Weighted clusters for a compass-type model on the triangle-decorated kagome lattice, K = (1, 1, 1)

Spins 1/2 with Pauli matrices σ = (X, Y, Z) sit on the infinite kagome lattice with an extra site joined to both ends of every bond. Its 2D cell has nine sites (A1 to A3, B1 to B6), and A2(0,1) is A2 shifted by (0,1) cells. Each cell's 18 bonds form three symmetry classes:
class 1, K₁ = 1: x-bonds A1–A2, A1–A3, A2–A3; y-bonds A1–A2(0,1), A1–A3(−1,1), A2–A3(−1,0) (original bonds, making a connected net)
class 2, K₂ = 1: x-bonds A1–B1, A2–B4, A3–B6; y-bonds A1–B2, A2–B3, A3–B5 (making three-site paths)
class 3, K₃ = 1: z-bonds A1–B4, A1–B5(−1,1), A2–B2(0,−1), A2–B6, A3–B1, A3–B3(1,0) (making three-site paths)
H = Σ K σᵞᵢσᵞⱼ counts each bond once. Here γ is the bond's own axis. Bound the ground-state energy per site, e.

Bounds are rounded outwards (lower ones down, upper ones up). Gaps and percentages come from the printed numbers.

Let k₁, k₂, k₃ be the means of ⟨σᵞσᵞ⟩ over each class. Then e = (2/3)k₁ + (2/3)k₂ + (2/3)k₃. A symmetry that permutes the bonds' axes permutes X, Y and Z with them, by a rotation that includes time reversal if the permutation is odd. A site's half of its bonds splits by axis into anticommuting sums, with norms (1.5, 1.5, 1) at A1 and (0.5, 0.5) at B1. Their squares add, so e ≥ −(1/3)√(1.5² + 1.5² + 1²) − (2/3)√(0.5² + 0.5²) ≥ −1.2532.

Any state bounds e from above. These repeat a unit along the given cell vectors, perhaps with commuting or disjoint gates on top, so that interval arithmetic can evaluate them on the infinite lattice.
optimized unit | repeated by | e ≤
nine unentangled spins | (1,0) (0,1) | −0.6666
nine spins with 18 commuting gates exp(−iθSᶻSᶻ), one a bond, in local axes | (1,0) (0,1) | −0.8362
one 16-site and one 11-site cluster | (1,0) (1,−3) | −0.8032
one 9-site cluster joined by two 4-site gates | (1,0) (0,1) | −0.8416

For Anderson's cluster bound, spread one cell's total couplings, 6 for k₁, 6 for k₂ and 6 for k₃, over the matching terms in a cluster, to make an operator W. Averaged over its symmetry copies, ⟨W⟩ = 9e in the ground state, so e ≥ λ/9 for its lowest eigenvalue λ. The weights can be tuned, and other terms added with weights that cancel over equivalent places, since neither changes that average. These are six of 49 clusters tried with tuned weights, each the best trade-off of bound and simplicity in its size range, except IV, picked as a weaker contrast:
I, B1 with its two neighbours and two further sites: B1, A1, A3, A2, B5
II, B1 with its two neighbours and four further sites: B1, A1, A3, A2, B6, B4, B2
III, A1 with its eight neighbours: A1, B1, B2, A3, A2(0,1), A2, A3(−1,1), B4, B5(−1,1)
IV, a class-1 triangle with six of its 15 neighbours: A1, A2, A3, B1, B4, B6, B2(0,−1), B3(1,0), B5(−1,1)
V, A1 with its eight neighbours and two further sites: A1, B1, B2, A3, A2(0,1), A2, A3(−1,1), B4, B5(−1,1), B6, B3(0,1)
VI, a triangle with nine of its eleven neighbours: A1, A2, B4, A3, B6, B1, B5(−1,1), A3(−1,1), A2(0,1), B2, B3, B2(0,−1)

The table has certified lower bounds on e, with the number of free weights in brackets. The gap is from a row's best bound to the best trial state's energy, relative to that energy's magnitude, 0.8416.
cluster | sites | bonds by class | equal weights | tuned weights | added pair terms | added four-site terms | gap | seconds
I | 5 | 3+2+1 | −1.1651 | −1.0259 (3) | −1.0259 (9) | none free | 22% | 0.1
II | 7 | 3+4+3 | −1.0037 | −0.9591 (7) | −0.9428 (34) | not run | 12% | 0.6
III | 9 | 6+4+4 | −1.0342 | −0.9254 (4) | −0.8868 (15) | not run | 5.4% | 1
IV | 9 | 3+3+6 | −1.0423 | −1.0339 (1) | −0.9966 (4) | not run | 18% | 0.4
V | 11 | 6+6+6 | −0.9987 | −0.9191 (6) | −0.8769 (30) | not run | 4.2% | 8
VI | 12 | 6+6+6 | −0.9692 | −0.9080 (15) | not run | not run | 7.9% | 10
On V, tuned weights close 51% of the gap from −0.9987 and added pair terms 27%. The 7 sites of II beat the 9 of IV by 0.0538.

Number the sites of VI from 1 to 12. Each row's terms share its weight evenly.
for | terms | equal weight | mean in a ground state of that W | tuned weight
k₁ | 1–2 | 1 | −0.304 | 1.65
k₁ | 1–4 | 1 | −0.513 | 0.97
k₁ | 1–8 | 1 | −0.004 | 0.99
k₁ | 1–9 | 1 | −0.399 | 0.81
k₁ | 2–4 | 1 | 0.089 | 1.1
k₁ | 8–9 | 1 | −0.393 | 0.48
k₂ | 1–6 | 1 | −0.513 | 1.61
k₂ | 1–10 | 1 | −0.399 | 1.57
k₂ | 2–3 | 1 | −0.388 | 1.25
k₂ | 2–11 | 1 | −0.454 | 1.02
k₂ | 4–5 | 1 | −0.557 | 0.28
k₂ | 7–8 | 1 | −0.853 | 0.27
k₃ | 1–3 | 1 | −0.637 | 2.19
k₃ | 1–7 | 1 | −0.431 | 1.72
k₃ | 2–5 | 1 | −0.684 | 1.2
k₃ | 2–12 | 1 | −0.782 | 0.66
k₃ | 4–6 | 1 | −0.717 | 0.04
k₃ | 9–10 | 1 | −0.783 | 0.19
Equal weights let k₁ be −0.513 on 1–4 but 0.089 on the equivalent 2–4. Tuning gives these two terms the weights 0.97 and 1.1, and both means become −0.235 in a mixture of the tuned W's lowest states. With these rounded weights, interval Cholesky factorization proves W ≥ −8.1718, so e ≥ −0.9080.

The best lower bound is the table's entry for V with added pair terms, whose certificate isn't printed. So −0.8769 ≤ e ≤ −0.8416, which is 0.1750 to 0.2103 below the unentangled state's −0.6666.
uncertified mean | optimum of cluster V | best trial state | difference × coefficient in e
k₁ | −0.2026 | −0.1630 | 0.0264
k₂ | −0.4244 | −0.3547 | 0.0465
k₃ | −0.6883 | −0.7447 | −0.0376
The last column adds up to 0.0353, which is cluster V's gap.

Retuning cluster V, without added terms, at other values of K₃ gives these bounds, beside its uncertified means:
K₃ | e ≥ | k₁ | k₂ | k₃
0.25 | −0.6816 | −0.30 | −0.67 | −0.23
0.5 | −0.7364 | −0.28 | −0.61 | −0.41
0.75 | −0.8171 | −0.26 | −0.55 | −0.55
1.25 | −1.0385 | −0.22 | −0.39 | −0.76
1.5 | −1.1711 | −0.19 | −0.33 | −0.83
2 | −1.4608 | −0.15 | −0.23 | −0.90
Used as a trial state at another K₃, the original ground state has energy e + ((2/3)k₃)(K₃ − 1), which can't be below that row's bound. Since e ≤ −0.8416, K₃ = 2 gives k₃ ≥ (−1.4608 + 0.8416)/(2/3) ≥ −0.929 and K₃ = 0.25 gives k₃ ≤ (−0.6816 + 0.8416)/(−0.5) ≤ −0.320.